A sum of squares for the transverse-field Ising model on the complete bipartite graph of 2 + 4 sites

Each site has a spin ½ with Pauli matrices X, Y, Z, and a string is a product of these. Enclose the lowest eigenvalue E₀ of
  (a) H = −2Z₁Z₃ − 2Z₁Z₄ − 2Z₁Z₅ − 2Z₁Z₆ − 2Z₂Z₃ − 2Z₂Z₄ − 2Z₂Z₅ − 2Z₂Z₆ − 5X₁ − 5X₂ − 3X₃ − 3X₄ − 3X₅ − 3X₆
  (b) H = −2Z₁Z₃ − 2Z₁Z₄ − 2Z₁Z₅ − 2Z₁Z₆ − 2Z₂Z₃ − 2Z₂Z₄ − 2Z₂Z₅ − 2Z₂Z₆ − 5X₁ − 5X₂ − X₃ − X₄ − X₅ − X₆

Bounds are rounded outwards (lower ones down, upper ones up). Unless stated otherwise, percentages come from the rounded numbers as printed.

(a) Giving each term its own lowest eigenvalue, E₀ ≥ −38. The aim is to write the energy as a constant plus squares A†A, whose means cannot be negative. H is unchanged by the site permutations (3 4 5 6), (1 2) and (3 4). Average the ground state over the group that these generate, and write ≃ between operators that then have equal means. Then H ≃ −16Z₁Z₃ − 10X₁ − 12X₃. In A†A, two strings with real coefficients leave a cross term only if they commute, and a relative factor i reverses that. Take
  A₁ = 8 + Z₁Z₄ − 10X₂ − 3iZ₂Y₃ − 4iY₂Z₄ − 3iZ₂Y₅ − 2iZ₂Y₆ − 3Z₁Z₂
    A₁†A₁ = 212 + 16Z₁Z₄ − 160X₂ − 48Z₁Z₂ + 4Z₁X₂Z₄ − 86Z₂Z₄ + 60Y₂Y₃ + 60Y₂Y₅ + 40Y₂Y₆ + 18Y₃Y₅ + 12Y₃Y₆ + 12Y₅Y₆ ≃ 212 − 70Z₁Z₃ − 160X₁ − 48Z₁Z₂ + 4Z₁X₂Z₃ + 160Y₁Y₃ + 42Y₃Y₄
  A₂ = Z₁ − 9Z₄ + 6Z₂ − 4iY₂ + 6iY₄ − iY₅
    A₂†A₂ = 171 − 18Z₁Z₄ + 12Z₁Z₂ − 108Z₂Z₄ − 108X₄ − 48X₂ − 48Y₂Y₄ + 8Y₂Y₅ − 12Y₄Y₅ ≃ 171 − 126Z₁Z₃ + 12Z₁Z₂ − 108X₃ − 48X₁ − 40Y₁Y₃ − 12Y₃Y₄
Let W = A₁†A₁ + 4A₂†A₂, and compare it with the energy term by term:
operator | coefficient in W | in 36H
Z₁Z₃ | −70 + 4·(−126) = −574 | −576
X₁ | −160 + 4·(−48) = −352 | −360
X₃ | 4·(−108) = −432 | −432
Z₁Z₂ | −48 + 4·12 = 0 | 0
Z₁X₂Z₃ | 4 | 0
Y₁Y₃ | 160 + 4·(−40) = 0 | 0
Y₃Y₄ | 42 + 4·(−12) = −6 | 0
1 | 212 + 4·171 = 896 | 0
So 36H ≃ W − 896 − 2Z₁Z₃ − 8X₁ − 4Z₁X₂Z₃ + 6Y₃Y₄. As ⟨W⟩ ≥ 0 and no string's mean exceeds 1 in size, E₀ ≥ (−896 − 2 − 8 − 4 − 6)/36 = −229/9 ≥ −25.4445.

For an upper bound, take these blocks side by side (unnormalized, with Z = 1 on ↑):
  5|↑↑⟩ + 2|↑↓⟩ + 2|↓↑⟩ + |↓↓⟩ on sites 1 and 5, with ⟨X₁⟩ = ⟨Z₁⟩ = ⟨X₅⟩ = ⟨Z₅⟩ = 12/17, ⟨Z₁Z₅⟩ = 9/17
  5|↑↑⟩ + 2|↑↓⟩ + 2|↓↑⟩ + |↓↓⟩ on sites 2 and 3, with ⟨X₂⟩ = ⟨Z₂⟩ = ⟨X₃⟩ = ⟨Z₃⟩ = 12/17, ⟨Z₂Z₃⟩ = 9/17
  2|↑⟩ + |↓⟩ on site 4, with ⟨X₄⟩ = 4/5, ⟨Z₄⟩ = 3/5
  2|↑⟩ + |↓⟩ on site 6, with ⟨X₆⟩ = 4/5, ⟨Z₆⟩ = 3/5
A term's mean is the product of its parts' means in the blocks. This gives ⟨H⟩ = −2·(12/17)·(12/17) − 2·(12/17)·(3/5) − 2·(9/17) − 2·(12/17)·(3/5) − 2·(9/17) − 2·(12/17)·(3/5) − 2·(12/17)·(12/17) − 2·(12/17)·(3/5) − 5·(12/17) − 5·(12/17) − 3·(12/17) − 3·(4/5) − 3·(12/17) − 3·(4/5) ≤ −23.5930.

Hence −25.4445 ≤ E₀ ≤ −23.5930, a gap of 7.8% of the trial energy's depth below the spectrum's mean (at 0). Numerically (uncertified) E₀ ≈ −24.7179, so the upper bound has 61% of the slack. Of the unrounded lower bound's slack in the ground state, in shares rounded to add up, the squares in turn hold 24%, 33%, and the leftover terms 43%.

(b) Term by term, E₀ ≥ −30. Average as before. Then H ≃ −16Z₁Z₃ − 10X₁ − 4X₃. Take
  A₁ = 9 − 7Z₁Z₅ − 5X₁ − iZ₁Y₃ + iZ₂Y₃ − iZ₁Y₄ + iZ₂Y₄ + 2iZ₁Y₅ − iZ₁Y₆ + iZ₂Y₆
    A₁†A₁ = 165 − 126Z₁Z₅ − 90X₁ − 28X₅ + 10Y₁Y₃ + 10Y₁Y₄ − 20Y₁Y₅ + 10Y₁Y₆ − 6Z₁Z₂ + 4Y₃Y₄ − 4Z₁Z₂Y₃Y₄ − 4Y₃Y₅ + 4Y₃Y₆ − 4Z₁Z₂Y₃Y₆ + 4Z₁Z₂Y₃Y₅ − 4Y₄Y₅ + 4Y₄Y₆ − 4Z₁Z₂Y₄Y₆ + 4Z₁Z₂Y₄Y₅ − 4Y₅Y₆ + 4Z₁Z₂Y₅Y₆ ≃ 165 − 126Z₁Z₃ − 90X₁ − 28X₃ + 10Y₁Y₃ − 6Z₁Z₂
  A₂ = Z₁ − 10Z₄ + 12Z₂ − 5iY₂ + 4iY₄
    A₂†A₂ = 286 − 20Z₁Z₄ + 24Z₁Z₂ − 240Z₂Z₄ − 80X₄ − 120X₂ − 40Y₂Y₄ ≃ 286 − 260Z₁Z₃ + 24Z₁Z₂ − 80X₃ − 120X₁ − 40Y₁Y₃
Let W = 4A₁†A₁ + A₂†A₂:
operator | in W | in 48H
Z₁Z₃ | 4·(−126) − 260 = −764 | −768
X₁ | 4·(−90) − 120 = −480 | −480
X₃ | 4·(−28) − 80 = −192 | −192
Y₁Y₃ | 4·10 − 40 = 0 | 0
Z₁Z₂ | 4·(−6) + 24 = 0 | 0
1 | 4·165 + 286 = 946 | 0
So 48H ≃ W − 946 − 4Z₁Z₃. Thus E₀ ≥ (−946 − 4)/48 = −475/24 ≥ −19.7917.

For an upper bound, take these blocks side by side:
  |↑⟩ + 3|↓⟩ on site 1, with ⟨X₁⟩ = 3/5, ⟨Z₁⟩ = −4/5
  |↑⟩ + 3|↓⟩ on site 2, with ⟨X₂⟩ = 3/5, ⟨Z₂⟩ = −4/5
  |↑⟩ + 6|↓⟩ on site 3, with ⟨X₃⟩ = 12/37, ⟨Z₃⟩ = −35/37
  |↑⟩ + 6|↓⟩ on site 4, with ⟨X₄⟩ = 12/37, ⟨Z₄⟩ = −35/37
  |↑⟩ + 6|↓⟩ on site 5, with ⟨X₅⟩ = 12/37, ⟨Z₅⟩ = −35/37
  |↑⟩ + 6|↓⟩ on site 6, with ⟨X₆⟩ = 12/37, ⟨Z₆⟩ = −35/37
This gives ⟨H⟩ = −2·(−4/5)·(−35/37) − 2·(−4/5)·(−35/37) − 2·(−4/5)·(−35/37) − 2·(−4/5)·(−35/37) − 2·(−4/5)·(−35/37) − 2·(−4/5)·(−35/37) − 2·(−4/5)·(−35/37) − 2·(−4/5)·(−35/37) − 5·(3/5) − 5·(3/5) − 12/37 − 12/37 − 12/37 − 12/37 = −718/37 ≤ −19.4054.

Hence −19.7917 ≤ E₀ ≤ −19.4054, a gap of 2.0% of the trial energy's depth below the spectrum's mean (at 0). Numerically E₀ ≈ −19.5340, so the lower bound has 67% of the slack. The squares hold 45%, 48%, and the leftover terms 7%.